Pairing the squares of a quadratic Hamiltonian

A particle in the plane has coordinates x, y and momenta p, q, with [x, p] = [y, q] = i. Find the lowest energy E₀ of H = (−4y + p + q)² + (3x + y + q)² + (2x + 2y)² + (3y − 2x)².

E₀ is rounded down, and the product state's energy is rounded up. Percentages come from the rounded numbers as printed.

Number the squared operators in order, with [Lⱼ, Lₖ] = icⱼₖ. Then Lⱼ² + Lₖ² ≥ |cⱼₖ|, the difference being (Lⱼ ± iLₖ)†(Lⱼ ± iLₖ). The pairings give
  c₁₂ = −3 − 4 − 1 = −8 and c₃₄ = 0: H ≥ 8
  c₁₃ = −2 − 2 = −4 and c₄₂ = 3: H ≥ 7
  c₁₄ = 2 − 3 = −1 and c₂₃ = −2: H ≥ 3

Rotating L₂, L₃ and L₄ keeps H, and turns the first pairing's bound into n·(e ± b) for any unit vector n, where e and b are the two columns above. A rotation of all four makes two pairs that commute with each other, so the best n is sharp. Here e + b = (−8, −1, −3) and e − b = (−8, −7, 1), with squared lengths 74 and 114. So E₀ = √114 > 10.677.

With symmetrized products, H = 17x² + 2xy + 6xq + 30y² − 8yp − 6yq + p² + 2pq + 2q². The best centred product state has √(17·1) + √(30·2 − 3²) = √17 + √51 < 11.265, which is 5.5% too high, while the best plain pairing, 8, is 25% too low.